Smearing bounds for a quantum plasma of three species

Point charges Z fill space on a rigid background of charge density −3/(4πr_s³), with Coulomb forces, in Hartree units. We bound the ground-state energy per particle, ε, at r_s = 0.05, 0.4, 1.5 and 4.

Species | Fixed share | Z | Mass | Statistics
A | 0.2 | 1 | 1 | Bose
B | 0.6 | 2 | 2 | Fermi, two flavours
C | 0.2 | 5 | 4 | Fermi, four flavours

Bounds are rounded outwards (lower ones down, upper ones up), and each species' trial energy is rounded up. Gaps come from the printed numbers.

Following Lieb and Narnhofer, smear each charge over a radius R, with a share Q(y) of it within yR. By Newton's theorem that lowers the repulsion, and with the self-energies Z²α/R added the electrostatic energy is positive. Here α = (1 + ∫₀¹Q²/y² dy)/2. The background costs ZβR²/(2r_s³) more, with β = ∫₀¹y² dQ. The best R = r_s∛(Zα/β) bounds the potential energy by −cZ^(5/3)/r_s, where c = (3/2)∛(α²β).

(a) The density ∝ (1 + 3y)(1 − y)/y² has Q = y + y² − y³, so Q²/y² = 1 + 2y − y² − 2y³ + y⁴. Then 2α = 1 + 1 + 1 − 1/3 − 1/2 + 1/5 = 71/30, and β = 1/3 + 1/2 − 3/5 = 7/30. So ∛(α/β) = 1.718 and c ≤ 1.0332.

(b) The density ∝ y²(1 + y)(1 − y⁴) has Q = (9/7)y⁵ + (15/14)y⁶ − (5/7)y⁹ − (9/14)y¹⁰, so Q²/y² = (81/49)y⁸ + (135/49)y⁹ + (225/196)y¹⁰ − (90/49)y¹² − (156/49)y¹³ − (135/98)y¹⁴ + (25/49)y¹⁶ + (45/49)y¹⁷ + (81/196)y¹⁸. Then 2α = 1 + 9/49 + 27/98 + 225/2156 − 90/637 − 78/343 − 9/98 + 25/833 + 5/98 + 81/3724 = 19103242/15842827, and β = 45/49 + 45/56 − 45/77 − 15/28 = 2595/4312. So ∛(α/β) = 1.001 and c ≤ 0.9039.

(c) The density ∝ y²(1 − y⁶) has Q = (11/6)y⁵ − (5/6)y¹¹, so Q²/y² = (121/36)y⁸ − (55/18)y¹⁴ + (25/36)y²⁰. Then 2α = 1 + 121/324 − 11/54 + 25/756 = 682/567, and β = 55/42 − 55/78 = 55/91. So ∛(α/β) = 0.9984 and c ≤ 0.9037.

The uniform ball has α = β = 3/5 and c = 9/10, the best of these. Here ⟨Z^(5/3)⟩ = 0.2 + 0.6 × 3.1748 + 0.2 × 14.620 = 5.0289, which one radius for all would raise to ∛(⟨Z²⟩²⟨Z⟩) = ∛(7.6² × 2.4) = 5.1754. Ideal Fermi seas bound the kinetic energy by (0.6 × 0.21925 + 0.2 × 0.033200)/r_s² = 0.13819/r_s². From above, fermions take the best of a Fermi sea, a polarized one and a polarized determinant of Gaussians on a bcc lattice while bosons take a Bogoliubov state or a bcc crystal of Gaussians. The species are either mixed but independent, or apart in neutral domains, and the table has each one's energy per particle.

r_s | 0.05 | 0.4 | 1.5 | 4
ε ≥, uniform balls of one radius | −37.89 | −10.79 | −3.044 | −1.156
ε ≥, (a) | −48.65 | −12.13 | −3.403 | −1.291
ε ≥, (b) | −35.64 | −10.51 | −2.969 | −1.128
ε ≥, (c) | −35.62 | −10.50 | −2.969 | −1.128
ε ≥, uniform balls with R ∝ ∛Z | −35.25 | −10.46 | −2.956 | −1.123
A mixed | −1.83 (Bogoliubov) | −0.31 (Bogoliubov) | −0.095 (Bogoliubov) | −0.044 (crystal)
B mixed | 64.61 (sea) | −1.51 (sea) | −0.928 (crystal) | −0.431 (crystal)
C mixed | −99.60 (crystal) | −20.17 (crystal) | −5.932 (crystal) | −2.310 (crystal)
ε ≤, mixed | 18.48 | −5.00 | −1.762 | −0.729
A apart | −3.53 (Bogoliubov) | −0.65 (Bogoliubov) | −0.204 (Bogoliubov) | −0.082 (Bogoliubov)
B apart | 110.13 (sea) | −1.46 (sea) | −1.084 (crystal) | −0.523 (crystal)
C apart | −112.66 (crystal) | −26.11 (crystal) | −7.819 (crystal) | −3.064 (crystal)
ε ≤, apart | 42.84 | −6.22 | −2.255 | −0.943
best gap/(0.9⟨Z^(5/3)⟩/r_s) | 59% | 37% | 23% | 16%